Exactly solvable pieces for the spin-3/2 Heisenberg model on the Cairo pentagonal lattice with centred pentagons, J = (1/2, 1, 3/4, 1, 3/4)

Spins 3/2 sit on the infinite Cairo pentagonal lattice with centred pentagons. Its 2D cell has ten sites (A1, A2, B1 to B4, C1 to C4), and B3(0,−1) is B3 shifted by (0,−1) cells. Each cell's 30 bonds form five symmetry classes:
class 1, J₁ = 1/2: A1–B1, A1–B2, A1–B3(0,−1), A1–B4, A2–B1(1,1), A2–B2(1,0), A2–B3, A2–B4 (making a connected net)
class 2, J₂ = 1: B1–B4(−1,0), B2–B3 (making dimers)
class 3, J₃ = 3/4: A1–C1, A1–C2, A1–C3, A1–C4, A2–C1, A2–C2(0,1), A2–C3(1,1), A2–C4(1,0) (spokes, making a connected net)
class 4, J₄ = 1: B1–C3, B2–C4, B3–C2(0,1), B4–C1 (spokes, making dimers)
class 5, J₅ = 3/4: B1–C2(−1,0), B1–C4, B2–C1, B2–C3(0,1), B3–C1, B3–C3(0,1), B4–C2, B4–C4(1,0) (spokes, making squares)
H = Σ J Sᵢ·Sⱼ counts each bond once, with ħ = 1. Bound the ground-state energy per site, e.

Decimal bounds are rounded outwards (lower ones down, upper ones up). Gaps and percentages come from the printed numbers.

Let cₖ be the mean of ⟨S·S⟩ over class k. The classes have 4/5, 1/5, 4/5, 2/5 and 4/5 bonds per site, so e = (2/5)c₁ + (1/5)c₂ + (3/5)c₃ + (2/5)c₄ + (3/5)c₅. An operator inequality on a small piece, averaged over its symmetry copies, constrains c₁, c₂, c₃, c₄ and c₅ in any state. Minimizing e under such constraints gives a lower bound. A piece's sites are numbered as listed, and a sum of spins shares its letter with its quantum number.

Single bonds allow −15/4 ≤ c₁, c₂, c₃, c₄, c₅ ≤ 9/4, so e ≥ −33/4, with the optimum c = (−15/4, −15/4, −15/4, −15/4, −15/4).

Stars.
(a) On the four-arm star {A1, C1, C2, C3, C4}, K = S₂+S₃+S₄+S₅ and T = S₁+K give S₁·K = (1/2)T(T+1) − (1/2)K(K+1) − 15/8, with minimum −21/2 at (K, T) = (6, 9/2) (next −9 at (5, 7/2), then −15/2 at (4, 5/2)). Its four bonds of class 3 give 4c₃ ≥ −21/2, which the last optimum's −15 violates.
(b) The four-arm star {B1, A1, C3, B4(−1,0), A2(−1,−1)} has the levels of (a). Its bonds 1–2, 1–5 (class 1), 1–4 (class 2) and 1–3 (class 4) give 2c₁ + c₂ + c₄ ≥ −21/2, which the last optimum's −15 violates.
(c) On the five-arm star {C1, A1, A2, B2, B3, B4}, K = S₂+…+S₆ and T = S₁+K give S₁·K = (1/2)T(T+1) − (1/2)K(K+1) − 15/8, with minimum −51/4 at (K, T) = (15/2, 6) (next −45/4 at (13/2, 5), then −39/4 at (11/2, 4)). Its bonds 1–2, 1–3 (class 3), 1–6 (class 4) and 1–4, 1–5 (class 5) give 2c₃ + c₄ + 2c₅ ≥ −51/4, which the last optimum's −75/4 violates.
(d) On the six-arm star {B1, A1, C3, C4, B4(−1,0), C2(−1,0), A2(−1,−1)}, K = S₂+…+S₇ and T = S₁+K give S₁·K = (1/2)T(T+1) − (1/2)K(K+1) − 15/8, with minimum −15 at (K, T) = (9, 15/2) (next −27/2 at (8, 13/2), then −12 at (7, 11/2)). Its bonds 1–2, 1–7 (class 1), 1–5 (class 2), 1–3 (class 4) and 1–4, 1–6 (class 5) give 2c₁ + c₂ + c₄ + 2c₅ ≥ −15, which the last optimum's −45/2 violates.
By (a), (b), (c) and (d), e = (1/20)(4c₃) + (1/10)(2c₁ + c₂ + c₄) + (1/5)(2c₃ + c₄ + 2c₅) + (1/10)(2c₁ + c₂ + c₄ + 2c₅) ≥ −21/40 − 21/20 − 51/20 − 3/2 = −45/8, now at c = (−9/4, −3, −21/8, −3, −9/4).

Simplices.
(e) On the triangle {A1, B2, C1}, T = S₁+S₂+S₃ gives S₁·S₂ + S₁·S₃ + S₂·S₃ = (1/2)T(T+1) − 45/8, with minimum −21/4 at T = 1/2 (next −15/4 at 3/2, then −5/4 at 5/2). Its bonds 1–2 (class 1), 1–3 (class 3) and 2–3 (class 5) give c₁ + c₃ + c₅ ≥ −21/4, which the last optimum's −57/8 violates.
(f) The triangle {B1, C4, B4(−1,0)} has the levels of (e). Its bonds 1–3 (class 2) and 1–2, 2–3 (class 5) give c₂ + 2c₅ ≥ −21/4, which the last optimum's −15/2 violates.
(g) The triangle {A1, B1, C3} has the levels of (e). Its bonds 1–2 (class 1), 1–3 (class 3) and 2–3 (class 4) give c₁ + c₃ + c₄ ≥ −21/4, which the last optimum's −63/8 violates.
By (a), (c), (e), (f) and (g), e = (1/60)(4c₃) + (1/15)(2c₃ + c₄ + 2c₅) + (1/15)(c₁ + c₃ + c₅) + (1/5)(c₂ + 2c₅) + (1/3)(c₁ + c₃ + c₄) ≥ −7/40 − 17/20 − 7/20 − 21/20 − 7/4 = −167/40, now at c = (−1/8, −1/4, −21/8, −5/2, −5/2).

Complete multipartite pieces gain nothing, as c = (−1/8, −1/4, −21/8, −5/2, −5/2) still satisfies all 5 inequalities kept for these pieces, which aren't listed here.

Pieces with weighted inner bonds.
(h) On the braced square {C4, C2(−1,0), B1, B4(−1,0)}, K = S₁+S₂, L = S₃+S₄ and T = K+L give K·L + 2S₃·S₄ = (1/2)T(T+1) + (1/2)L(L+1) − (1/2)K(K+1) − 15/2, with minimum −19/2 at (K, L, T) = (3, 1, 2) and (3, 2, 1) (next −17/2 at (2, 1, 1)). Its bonds 3–4 (class 2) and 1–3, 1–4, 2–3, 2–4 (class 5), counted with their weights, give 2c₂ + 4c₅ ≥ −19/2, which the last optimum's −21/2 violates.
(i) On the bow tie {C1, A1, B2, A2, B4}, K = S₂+S₃, L = S₄+S₅, M = K+L and T = S₁+M give 2S₁·M + S₄·S₅ + S₂·S₃ = T(T+1) − M(M+1) + (1/2)L(L+1) + (1/2)K(K+1) − 45/4, with minimum −33/2 at (K, L, M, T) = (2, 2, 4, 5/2), (2, 3, 5, 7/2) and (3, 3, 6, 9/2) (next −31/2 at (1, 2, 3, 3/2) and (1, 3, 4, 5/2)), up to swapping like groups of sites. Its bonds 2–3, 4–5 (class 1), 1–2, 1–4 (class 3), 1–5 (class 4) and 1–3 (class 5), counted with their weights, give 2c₁ + 4c₃ + 2c₄ + 2c₅ ≥ −33/2, which the last optimum's −83/4 violates.
(j) On the bow tie {C1, A1, B4, B2, B3}, K = S₂+S₃, L = S₄+S₅, M = K+L and T = S₁+M give 4S₁·M + 3S₄·S₅ + 2S₂·S₃ = 2T(T+1) − 2M(M+1) + (3/2)L(L+1) + K(K+1) − 105/4, with minimum −135/4 at (K, L, M, T) = (2, 1, 3, 3/2), (2, 2, 4, 5/2), (3, 1, 4, 5/2) and (3, 2, 5, 7/2) (next −127/4 at (1, 1, 2, 1/2) and (1, 2, 3, 3/2)). Its bonds 2–3 (class 1), 4–5 (class 2), 1–2 (class 3), 1–3 (class 4) and 1–4, 1–5 (class 5), counted with their weights, give 2c₁ + 3c₂ + 4c₃ + 4c₄ + 8c₅ ≥ −135/4, which the last optimum's −83/2 violates.
(k) On the four-triangle windmill {A1, B1, C3, B2, C4, B4, C1, C2, B3(0,−1)}, K = S₂+S₃, L = S₄+S₅, M = S₆+S₇, N = S₈+S₉, P = K+L+M+N and T = S₁+P give 4S₁·P + 3S₈·S₉ + 3S₆·S₇ + 3S₄·S₅ + 3S₂·S₃ = 2T(T+1) − 2P(P+1) + (3/2)N(N+1) + (3/2)M(M+1) + (3/2)L(L+1) + (3/2)K(K+1) − 105/2, with minimum −63 at (K, L, M, N, P, T) = (1, 1, 1, 1, 4, 5/2), (1, 1, 1, 2, 5, 7/2), (1, 1, 2, 2, 6, 9/2), (1, 2, 2, 2, 7, 11/2) and (2, 2, 2, 2, 8, 13/2) (next −60), up to swapping like groups of sites. Its four class-1, four class-3 and four class-4 bonds, counted with their weights, give 16c₁ + 16c₃ + 12c₄ ≥ −63, which the last optimum's −74 violates.
By (h), (i), (j) and (k), e = (1/16)(2c₂ + 4c₅) + (3/40)(2c₁ + 4c₃ + 2c₄ + 2c₅) + (1/40)(2c₁ + 3c₂ + 4c₃ + 4c₄ + 8c₅) + (1/80)(16c₁ + 16c₃ + 12c₄) ≥ −19/32 − 99/80 − 27/32 − 63/80 = −277/80, now at c = (−3/8, −7/4, −39/16, −3/2, −3/2).

Trial states give upper bounds.
Point the spins in a plane, with A1 at 0°, A2 at 5°, B1 at 50°, B2 at 310°, B3 at 55°, B4 at 315°, C1 at 170°, C2 at 200°, C3 at 195°, C4 at 165°, and turn them by 10° and 0° per cell along the two axes. Then c₁ = (9/16)cos 45° + (9/8)cos 50° + (9/16)cos 55°, c₂ = (9/4)cos 105°, c₃ = (9/16)cos 160° + (9/8)cos 165° + (9/16)cos 170°, c₄ = (9/4)cos 145° and c₅ = (9/8)cos 115° + (9/8)cos 140°, so e ≤ −2.3801.
Put C1, C2, C3 and C4 down and A1, A2, B1, B2, B3 and B4 up in every cell. Then 0 of 8, 0 of 2, 8 of 8, 4 of 4 and 8 of 8 bonds are antiparallel, so c = (9/4, 9/4, −9/4, −9/4, −9/4) and e ≤ −9/4 = −2.25.
On each antiparallel bond, with i up and j down, now apply exp(−2iθ SˣᵢSʸⱼ), and write s = sin θ, u = cos θ. These gates commute, and a partner of spin S shortens a site's mean spin by u^(2S). Summing 2S over a site's partners gives m = 12 (A1, A2), 9 (B1, B2, B3, B4) and 15 (C1, C2, C3, C4). With g = uᵐ⁻¹, a gated bond's ⟨S·S⟩ is multiplied by gᵢgⱼ + s(gᵢ + gⱼ), and any other's by u^(2S) for each partner that its ends don't share:
  c₁ = (9/4)u⁹
  c₂ = (9/4)u⁶
  c₃ = −(9/4)u²⁵ − (9/4)su¹¹ − (9/4)su¹⁴
  c₄ = −(9/4)u²² − (9/4)su⁸ − (9/4)su¹⁴
  c₅ = −(9/4)u²² − (9/4)su⁸ − (9/4)su¹⁴
At s = 0.09, c ≈ (2.1691, 2.1958, −2.4174, −2.4448, −2.4448) and e ≤ −2.5884.

Each row keeps the pieces above it, except in the last column. Gaps run from the exact fractions above to the −2.5884 of the gated state, relative to its magnitude.
pieces added | inequalities kept for these pieces (the strongest for each left side) | e ≥ | gap | e ≥ from these and single bonds
single bonds | 10 | −8.2500 | 219% | −8.2500
stars | 43 | −5.6250 | 117% | −5.6250
simplices | 3 | −4.1750 | 61% | −4.6500
complete multipartite pieces | 5 | −4.1750 | 61% | −6.6750
pieces with weighted inner bonds | 570 | −3.4625 | 34% | −3.4625
The last column also rests on:
  2c₃ + c₄ + c₅ ≥ −12, from equal weights on the square {A1, B1, C3, C4} (opposite corners first)
  c₁ + c₂ + c₃ + c₅ ≥ −12, from equal weights on the square {A1, B3, B2, C1} (opposite corners first)
  2c₁ + c₄ + c₅ ≥ −12, from equal weights on the square {A1, C1, B2, B4} (opposite corners first)
  4c₅ ≥ −12, from equal weights on the square {B1, B4(−1,0), C4, C2(−1,0)} (opposite corners first)
  for simplices, e = (1/5)c₃ + (1/5)c₄ + (1/5)(c₁ + c₃ + c₅) + (1/5)(c₂ + 2c₅) + (1/5)(c₁ + c₃ + c₄) ≥ −3/4 − 3/4 − 21/20 − 21/20 − 21/20 = −93/20
  for complete multipartite pieces, e = (1/10)c₄ + (1/5)(2c₃ + c₄ + c₅) + (1/5)(c₁ + c₂ + c₃ + c₅) + (1/10)(2c₁ + c₄ + c₅) + (1/40)(4c₅) ≥ −3/8 − 12/5 − 12/5 − 6/5 − 3/10 = −267/40
Of the inequalities kept in all rows together, 606 aren't printed above, as no bound in the table needs them.

So −3.4625 ≤ e ≤ −2.5884. The gated state leaves slack 4.1124 in (h), 1.3894 in (i), 5.6684 in (j) and 29.6896 in (k). Multiplied by 1/16, 3/40, 1/40 and 1/80, that is 29.4%, 11.9%, 16.2% and 42.5% of the gap of 0.8741. With e ≤ −2.5884, single bonds and the lettered inequalities force c₃ ≥ −2.625; c₄ ≤ 2.217; −3.500 ≤ c₅ ≤ 1.061.